H in a slab of width 4.5, m = 1: a two-sided bound from Temple's inequality, and the terms that raise the lower bound

An electron moves at distance r from a nucleus of charge 1 fixed at the origin. A hard wall confines it to −0.5 ≤ z ≤ 4. E is the lowest level with angular momentum 1 about the z axis. In atomic units
  H = −∇²/2 + V, with V = −1/r.
The task is to bound E from both sides, without a basis set. Proved bounds are rounded outwards at each step, starting from unrounded values. The window and the final percentages come from the printed energies, and a number after “at most” is rounded up.

The configurations are |z| ≤ r with −0.5 ≤ z ≤ 4. The lowest state is unique and has no nodes beyond those that its symmetry forces, so it is χ times a function of r and z, where χ = x + iy. As ∇²χ = 0, ∇²(χf) = χΔf, where Δf = ∇²f + 2∇χ·∇f/χ. Then
  |∇r|² = 1, |∇z|² = 1, ∇r·∇z = z/r, Δr = 4/r, Δz = 0.

Let E₁ be the next level among states of this form, or the start of their continuum if there is none. On these states (H − E)(H − E₁) ≥ 0, as no level lies between. For a trial state with mean ⟨H⟩ < E₁ and variance σ² = ⟨H²⟩ − ⟨H⟩², that gives
  ⟨H⟩ − σ²/(E₁ − ⟨H⟩) ≤ E ≤ ⟨H⟩ (Temple's inequality).
E₁ may be replaced by a proved lower bound that is still above ⟨H⟩, but not by a variational estimate, which is too high. So first bound E₁ from below.

Share the kinetic energy between K = −κ∇²/2 − 1/r and L = −η²∇²/2, with κ + η² = 1.
Take K first, without the wall. This is hydrogen-like, with levels −1/(2κn²), and among all states with this angular momentum about the axis there is one with n = 2 below those with n = 3. So its two lowest levels are at least K₀ = −1/(8κ) and K₁ = −1/(18κ).
Now take L. Motion along the walls is free, so the spectrum is continuous from its lowest point, and motion between them costs at least η²π²/40.5, where π² > 9.86. So its two lowest levels are at least L₀ = 0.2434η² and L₁ = 0.2434η².
By Weyl's inequality, E₁ is at least K₁ + L₀ and at least K₀ + L₁. Scan η from 0 to 0.95 in steps of 0.05. Some of the results, including the best, are:
  η | K₁ + L₀ | K₀ + L₁
  0 | −0.0556 | −0.1250
  0.3 | −0.0392 | −0.1155
  0.6 | 0.0008 | −0.1077
  0.9 | −0.0953 | −0.4608
  0.7 | 0.0103 | −0.1259
The best is η = 0.7, which proves E₁ ≥ 0.0103.

Another way is to use 1/r ≤ 1/ρ, where ρ is the distance from the axis. The motions along and across the axis then separate. Across it, there is a two-dimensional hydrogen-like atom, with levels −1/(2n²), and with this angular momentum the lowest two have n = 3/2 and 5/2, and are −2/9 and −2/25. Along it, the levels between the walls are at least j²π²/40.5, and as π² > 9.86, those with j = 1 and 2 are at least 0.2434 and 0.9738. Exciting one or the other gives at least 0.1634 or 0.7515, which proves E₁ ≥ 0.1634.

The better of these is E₁ ≥ 0.1634. Now take ψ = χwP exp(−S), where w = 2 + 3.5z − z² vanishes on the wall. For any function g,
  H(χg exp(−S)) = χ(Wg + ∇S·∇g − Δg/2) exp(−S), with W = V + ΔS/2 − |∇S|²/2.
The variance is the mean square of Hψ/ψ − ⟨H⟩, the deviation of the local energy. Each round shows how much of it lies in a few regions, but chooses its term by scanning a fixed list of 15 terms for P and 3 for S, with S limited to three terms in all. A constant in a denominator is tried at two values, and the better is used. Terms are ranked by the lower bound that they give. The best term, one of the next four, the one with the lowest ⟨H⟩ and a few drawn at random are shortlisted and optimized more thoroughly, and the best of them is kept. A large variational calculation, which is no part of the proof, is done first to set the regions and the constants, to measure gains and to judge when to stop.
The tables below are only computed. Those of the shortlists use unrounded values, and leave out near-ties with the best. For each state that is kept, P is optimized again after S is rounded, and ⟨H⟩ and σ² are enclosed by quadrature with rigorous error bounds.

Start with S = 0.37r and P = 1.
Then ⟨H⟩ ≈ 0.10898 and σ² ≤ 0.00898. Temple's correction is at most 0.00898/0.0544 ≤ 0.166, which proves −0.058 ≤ E ≤ 0.1090.

Round 1. Of four regions, which may overlap, those with the most variance are:
  region | probability | share of σ² | mean deviation there
  r > 7.8 | 21% | 19% | 0.024
  z < 0.53 | 11% | 72% | 0.17
  z > 2.9 | 6% | 9% | −0.06
With all the parameters optimized again for each shortlisted term:
  term | its coefficient | ⟨H⟩ | σ² | lower bound
  z in S | −0.13 | 0.09804 | 0.00141 | 0.0765
  z/(10 + r) in P | 2.2 | 0.09872 | 0.00112 | 0.0814
  rz² in P | 0.0014 | 0.10551 | 0.00887 | −0.048
  r³ in P | −0.00014 | 0.10889 | 0.00884 | −0.053
  r in P | −0.052 | 0.10887 | 0.00885 | −0.053
Keep z/(10 + r) in P, although z in S gives a lower ⟨H⟩. Rounded, S = 0.42r and P = 1 + 2.2z/(10 + r).
Then ⟨H⟩ ≈ 0.09883 and σ² ≤ 0.00113. Temple's correction is at most 0.00113/0.0645 ≤ 0.0176, which proves 0.0812 ≤ E ≤ 0.0989.

Round 2. Of four regions, which may overlap, those with the most variance are:
  region | probability | share of σ² | mean deviation there
  r > 7.8 | 14% | 39% | 0.022
  z < 0.53 | 8% | 29% | 0.004
  z > 2.9 | 8% | 58% | 0.007
With all the parameters optimized again for each shortlisted term:
  term | its coefficient | ⟨H⟩ | σ² | lower bound
  1/(3 + r + z) in P | 0.88 | 0.09858 | 0.00106 | 0.0822
  r³ in P | −0.00034 | 0.09843 | 9.02×10⁻⁴ | 0.0845
  rz² in P | −0.0017 | 0.10218 | 9.51×10⁻⁴ | 0.0866
  z/(2 + r) in P | −0.94 | 0.09806 | 8.41×10⁻⁴ | 0.0852
Keep rz² in P, although z/(2 + r) in P gives a lower ⟨H⟩. Rounded, S = 0.37r and P = 1 + 2.4z/(10 + r) − 0.0017rz².
Then ⟨H⟩ ≈ 0.10183 and σ² ≤ 9.37×10⁻⁴. Temple's correction is at most 9.37×10⁻⁴/0.0615 ≤ 0.0153, which proves 0.0865 ≤ E ≤ 0.1019.

Round 3. Of four regions, which may overlap, those with the most variance are:
  region | probability | share of σ² | mean deviation there
  r < 2.5 | 5% | 28% | −0.040
  r > 7.8 | 19% | 29% | 0.027
  z < 0.53 | 8% | 48% | −0.001
With all the parameters optimized again for each shortlisted term:
  term | its coefficient | ⟨H⟩ | σ² | lower bound
  z² in S | −0.018 | 0.09791 | 5.40×10⁻⁴ | 0.0897
  z⁴ in P | no gain (meaning under about 1% of what is left to gain)
  rz in P | 0.0077 | 0.10465 | 8.87×10⁻⁴ | 0.0895
  1/(3 + r + z) in P | 3.5 | 0.10183 | 6.21×10⁻⁴ | 0.0918
  z³/r in P | 0.020 | 0.09880 | 6.62×10⁻⁴ | 0.0886
  z/(2 + r) in P | −1.1 | 0.10104 | 6.27×10⁻⁴ | 0.0910
Keep 1/(3 + r + z) in P, although z² in S gives a lower ⟨H⟩. Rounded, S = 0.34r and P = 1 + 4.5z/(10 + r) − 0.0033rz² + 3.7/(3 + r + z).
Then ⟨H⟩ ≈ 0.10224 and σ² ≤ 6.44×10⁻⁴. Temple's correction is at most 6.44×10⁻⁴/0.0611 ≤ 0.0106, which proves 0.0916 ≤ E ≤ 0.1023.

Round 4. Of four regions, which may overlap, those with the most variance are:
  region | probability | share of σ² | mean deviation there
  r > 7.8 | 21% | 38% | 0.030
  z < 0.53 | 8% | 9% | 0.001
  z > 2.9 | 8% | 37% | −0.002
With all the parameters optimized again for each shortlisted term:
  term | its coefficient | ⟨H⟩ | σ² | lower bound
  r³ in P | no gain
  r² in P | −0.00097 | 0.10124 | 5.84×10⁻⁴ | 0.0918
  1/(2 + r) in P | −2.0 | 0.10041 | 4.94×10⁻⁴ | 0.0926
  z³/r in P | 0.020 | 0.09933 | 4.23×10⁻⁴ | 0.0927
  r² in S | 0.0073 | 0.09916 | 4.03×10⁻⁴ | 0.0929
  z² in S | −0.0090 | 0.09912 | 4.26×10⁻⁴ | 0.0925
  1/(10 + r + z) in P | no gain
Keep r² in S, although z² in S gives a lower ⟨H⟩. Rounded, S = 0.3r + 0.006r² and P = 1 + 4.9z/(10 + r) − 0.003rz² + 4.3/(3 + r + z).
Then ⟨H⟩ ≈ 0.099348 and σ² ≤ 4.17×10⁻⁴. Temple's correction is at most 4.17×10⁻⁴/0.0640 ≤ 0.00652, which proves 0.09282 ≤ E ≤ 0.09935.

Round 5. Of four regions, which may overlap, those with the most variance are:
  region | probability | share of σ² | mean deviation there
  r < 2.5 | 5% | 11% | −0.025
  r > 7.8 | 14% | 16% | 0.019
  z > 2.9 | 8% | 46% | −0.007
With all the parameters optimized again for each shortlisted term:
  term | its coefficient | ⟨H⟩ | σ² | lower bound
  z² in S | −0.018 | 0.097500 | 1.38×10⁻⁴ | 0.09541
  z³ in P | 0.0057 | 0.097534 | 2.46×10⁻⁴ | 0.09380
  1/(5 + r − z) in P | −33 | 0.097308 | 1.58×10⁻⁴ | 0.09492
  1/(10 + r + z) in P | no gain
Keep z² in S, although 1/(5 + r − z) in P gives a lower ⟨H⟩. Rounded, S = 0.31r + 0.014r² − 0.018z² and P = 1 + 4.3z/(10 + r) − 0.0047rz² + 3.6/(3 + r + z).
Then ⟨H⟩ ≈ 0.097511 and σ² ≤ 1.40×10⁻⁴. Temple's correction is at most 1.40×10⁻⁴/0.0658 ≤ 0.00213, which proves 0.09538 ≤ E ≤ 0.09752.
In one more round, the best term closes less than a fifth of the gap from the last table's best bound to the large calculation's E, so stop here.

The window is 0.0021 wide. The large variational calculation gives E ≈ 0.09707 and E₁ ≤ 0.1816 (computed). So 79% of the window lies below E, and a better bound on E₁ could cut Temple's correction by at most 22%.